Ground-state positivity for the transverse-field Ising model on a tree of six sites

Each site has a spin ½ with Pauli matrices X, Y, Z, and a string is a product of these. Without a trial state, bound ⟨O⟩ from below in every ground state, for
  (a) H = Z₁Z₂ + Z₂Z₃ + Z₃Z₄ + Z₃Z₅ + Z₅Z₆ − 2X₁ − 2X₂ − 2X₃ − 2X₄ − 2X₅ − 2X₆
    O = X₃
  (b) H = 3Z₁Z₂ + 3Z₂Z₃ + 2Z₃Z₄ + 3Z₃Z₅ + 3Z₅Z₆ − 2X₁ − X₂ − 2X₃ − 2X₄ − X₅ − 2X₆
    O = X₆
  (c) H = Z₁Z₂ + 3Z₂Z₃ + Z₃Z₄ + 3Z₃Z₅ + Z₅Z₆ − 3X₁ − 5X₂ − 5X₃ − 2X₄ − 5X₅ − 3X₆
    O = X₅
  (d) H = 4Z₁Z₂ + Z₂Z₃ + 4Z₃Z₄ + Z₃Z₅ + 4Z₅Z₆ − X₁ − 5X₂ − 5X₃ − X₄ − 5X₅ − X₆
    O = X₃

Lower bounds are rounded down. Percentages come from the rounded numbers as printed.

(a) No operator A can lower a ground state's energy E₀, so ⟨A†[H, A]⟩ = ⟨A†(H − E₀)A⟩ ≥ 0. Write Re for the Hermitian part. Squares have nonnegative means in any state. Take
  A₁ = 7Z₃ − 4iY₃
    [H, A₁] = −8Z₂X₃ − 8X₃Z₄ − 8X₃Z₅ + 28iY₃ − 16Z₃
    Re(A₁†[H, A₁]) = −224 − 32Z₂Z₃ − 32Z₃Z₄ − 32Z₃Z₅ + 260X₃
  A₂ = 8Z₃ − 5iY₃ + 2Z₂ + 2Z₄ + 2Z₅
    A₂†A₂ = 101 − 80X₃ + 32Z₂Z₃ + 32Z₃Z₄ + 32Z₃Z₅ + 8Z₂Z₄ + 8Z₂Z₅ + 8Z₄Z₅
Let W = Re(A₁†[H, A₁]) + A₂†A₂, and compare it with O term by term:
operator | coefficient in W | in 180·O
X₃ | 260 − 80 = 180 | 180
Z₂Z₃ | −32 + 32 = 0 | 0
Z₃Z₄ | −32 + 32 = 0 | 0
Z₃Z₅ | −32 + 32 = 0 | 0
Z₂Z₄ | 8 | 0
Z₂Z₅ | 8 | 0
Z₄Z₅ | 8 | 0
1 | −224 + 101 = −123 | 0
So 180·O = W + 123 − 8Z₂Z₄ − 8Z₂Z₅ − 8Z₄Z₅. As ⟨W⟩ ≥ 0 and no string's mean exceeds 1 in size, ⟨O⟩ ≥ (123 − 8 − 8 − 8)/180 = 0.55.

Numerically (uncertified) the mean is 0.903, of which the bound proves 61%.

(b) A commutator with H has mean 0 in any eigenstate. Take
  A₁ = 4Y₆ + 8iZ₆ − iZ₅X₆
    [H, A₁] = −24iZ₅X₆ − 26Y₆ + 2Y₅X₆ − 16iZ₆
    Re(A₁†[H, A₁]) = −208 − 70Z₅Z₆ + 2X₅ + 272X₆ + 16Y₅Y₆
  i[H, Z₅Y₆]/2 = 3X₆ − Y₅Y₆ + 2Z₅Z₆, whose mean is 0
Let W = Re(A₁†[H, A₁]) + 16(i[H, Z₅Y₆]/2):
operator | in W | in 320·O
X₆ | 272 + 16·3 = 320 | 320
Z₅Z₆ | −70 + 16·2 = −38 | 0
X₅ | 2 | 0
Y₅Y₆ | 16 + 16·(−1) = 0 | 0
1 | −208 | 0
So 320·O = W + 208 + 38Z₅Z₆ − 2X₅. Thus ⟨O⟩ ≥ (208 − 38 − 2)/320 = 0.525.

Numerically the mean is 0.587, of which the bound proves 89%.

(c) Take
  A₁ = 4Z₅ − 3iY₅
    [H, A₁] = −18Z₃X₅ − 6X₅Z₆ + 40iY₅ − 30Z₅
    Re(A₁†[H, A₁]) = −240 − 54Z₃Z₅ − 18Z₅Z₆ + 250X₅
  A₂ = 3 + 5Z₃Z₅ − 4iZ₃Y₅
    A₂†A₂ = 50 + 30Z₃Z₅ − 40X₅
Let W = 4Re(A₁†[H, A₁]) + 7A₂†A₂:
operator | in W | in 720·O
X₅ | 4·250 + 7·(−40) = 720 | 720
Z₃Z₅ | 4·(−54) + 7·30 = −6 | 0
Z₅Z₆ | 4·(−18) = −72 | 0
1 | 4·(−240) + 7·50 = −610 | 0
So 720·O = W + 610 + 6Z₃Z₅ + 72Z₅Z₆. Thus ⟨O⟩ ≥ (610 − 6 − 72)/720 = 133/180 ≥ 0.7388.

Numerically the mean is 0.944, of which the bound proves 78%.

(d) Take
  A₁ = 5Y₃ + 9iZ₃ − iX₃Z₄
    [H, A₁] = −10iZ₂X₃ + 2Z₂Y₃Z₄ − 40iX₃Z₄ − 82Y₃ − 10iX₃Z₅ + 2Y₃Z₄Z₅ − 50iZ₃ + 2X₃Y₄
    Re(A₁†[H, A₁]) = −820 − 52Z₂Z₃ + 20Z₂Z₄ − 118Z₃Z₄ − 52Z₃Z₅ + 20Z₄Z₅ + 988X₃ + 2X₄ − 18Z₂X₃Z₄ − 18X₃Z₄Z₅ + 18Y₃Y₄
  i[H, Y₃Z₄]/2 = Z₂X₃Z₄ + 4X₃ + X₃Z₄Z₅ + 5Z₃Z₄ − Y₃Y₄, whose mean is 0
Let W = Re(A₁†[H, A₁]) + 18(i[H, Y₃Z₄]/2):
operator | in W | in 1060·O
X₃ | 988 + 18·4 = 1060 | 1060
Z₂Z₃ | −52 | 0
Z₂Z₄ | 20 | 0
Z₃Z₄ | −118 + 18·5 = −28 | 0
Z₃Z₅ | −52 | 0
Z₄Z₅ | 20 | 0
X₄ | 2 | 0
Z₂X₃Z₄ | −18 + 18 = 0 | 0
X₃Z₄Z₅ | −18 + 18 = 0 | 0
Y₃Y₄ | 18 + 18·(−1) = 0 | 0
1 | −820 | 0
So 1060·O = W + 820 + 52Z₂Z₃ − 20Z₂Z₄ + 28Z₃Z₄ + 52Z₃Z₅ − 20Z₄Z₅ − 2X₄. Thus ⟨O⟩ ≥ (820 − 52 − 20 − 28 − 52 − 20 − 2)/1060 = 323/530 ≥ 0.6094.

Numerically the mean is 0.799, of which the bound proves 76%.